Adding strictly correlated electrons to 5 sites of a kagome lattice

A finite lattice model has any number of electrons, at most one per site. Along two unit vectors at 60°, the sites are A (1,0), B (0,1), C (1,1), D (2,1), E (1,3). The Coulomb pair energy 60/r is rounded to w = 60, 35, 30, 23, 20 at squared distances r² = 1, 3, 4, 7, 9. For 0 ≤ x ≤ 1 the mean occupations are ρ = A x, B 0.4, C 0.7, D 0.9, E x. A plan is a mixture of configurations (lists of occupied sites) with these means, and V(x) is the least mean repulsion of any plan.

The pair energies are
   B  C  D  E
A 60 60 35 20
B    60 30 23
C       60 30
D          35

Lower bounds. For a potential u on the sites, let c be the least of repulsion minus summed u over the 32 configurations. Averaging over a plan gives V(x) ≥ c + Σ u_i ρ_i(x), a line of slope u_A + u_E. Each u below is optimal at the stated x, and a configuration that attains c is in brackets.
1. At x = 0, u = (90, 90, 120, 90, 50) has c = 110 − 260 = −150 (ACE) and Σuρ = 201 + 140x, so V ≥ 51 + 140x.
2. At x = 1, u = (148, 143, 180, 130, 85) has c = 253 − 556 = −303 (ABCE) and Σuρ = 300.2 + 233x, so V ≥ −2.8 + 233x.
3. Lines 1 and 2 cross at x ≈ 0.58, where u = (115, 110, 150, 130, 85) has c = 240 − 480 = −240 (ACDE) and Σuρ = 266 + 200x, so V ≥ 26 + 200x.
4. Lines 1 and 3 cross at x ≈ 0.42, where u = (95, 90, 130, 110, 65) has c = 155 − 335 = −180 (ACD) and Σuρ = 226 + 160x, so V ≥ 46 + 160x.
5. Lines 2 and 3 cross at x ≈ 0.87, where u = (115, 113, 150, 130, 88) has c = 203 − 446 = −243 (ABDE) and Σuρ = 267.2 + 203x, so V ≥ 24.2 + 203x.
6. Lines 1 and 4 cross at x = 0.25, where u = (95, 90, 120, 100, 55) has c = 125 − 285 = −160 (ABD) and Σuρ = 210 + 150x, so V ≥ 50 + 150x.

Upper bounds. At both ends, and wherever the highest line changes, a plan attains it:
x = 0: 0.6 CD + 0.3 BD + 0.1 BC costs 0.6·60 + 0.3·30 + 0.1·60 = 51.
Lines 1 and 6, x = 1/10 = 0.1: 0.5 CD + 0.3 BD + 0.1 ACE + 0.1 BCD costs 0.5·60 + 0.3·30 + 0.1·110 + 0.1·150 = 65.
Lines 6 and 4, x = 4/10 = 0.4: 0.4 BCD + 0.3 ADE + 0.2 CD + 0.1 ACE costs 0.4·150 + 0.3·90 + 0.2·60 + 0.1·110 = 110.
Lines 4 and 3, x = 20/40 = 0.5: 0.4 BCD + 0.3 ADE + 0.1 ACD + 0.1 ACE + 0.1 CDE costs 0.4·150 + 0.3·90 + 0.1·155 + 0.1·110 + 0.1·125 = 126.
Lines 3 and 5, x = 1.8/3 = 0.6: 0.4 BCD + 0.3 ADE + 0.2 ACDE + 0.1 ACE costs 0.4·150 + 0.3·90 + 0.2·240 + 0.1·110 = 146.
Lines 5 and 2, x = 27/30 = 0.9: 0.5 ACDE + 0.3 ABDE + 0.1 ACE + 0.1 BCD costs 0.5·240 + 0.3·203 + 0.1·110 + 0.1·150 = 206.9.
x = 1: 0.6 ACDE + 0.3 ABDE + 0.1 ABCE costs 0.6·240 + 0.3·203 + 0.1·253 = 230.2.
Mixing neighbouring plans attains it in between, so V is exact throughout. Its greatest sag below its end-to-end chord is 14.6, and relative to that the largest gap was 67% with 2 lines, 23% with 3 and 10% with 4 or 5.

At a kink two potentials are optimal, so their difference stops a combination of counts n from fluctuating:
x | slope | in every optimal plan
0.1 | 140 → 150 | 2n(D) + n(AE) = 2
0.4 | 150 → 160 | n(CDE) = 2
0.5 | 160 → 200 | n(ABCDE) = 3
0.6 | 200 → 203 | n(BE) = 1
0.9 | 203 → 233 | 11n(A) + 10n(BC) − n(E) = 20, and also n(ABC) = 2
For any bias b between 160 and 200, V(x) − bx is least at x = 0.5. Of the slope's overall rise of 93, the kink where the total number is sharp carries 40 at x = 0.5 (three electrons).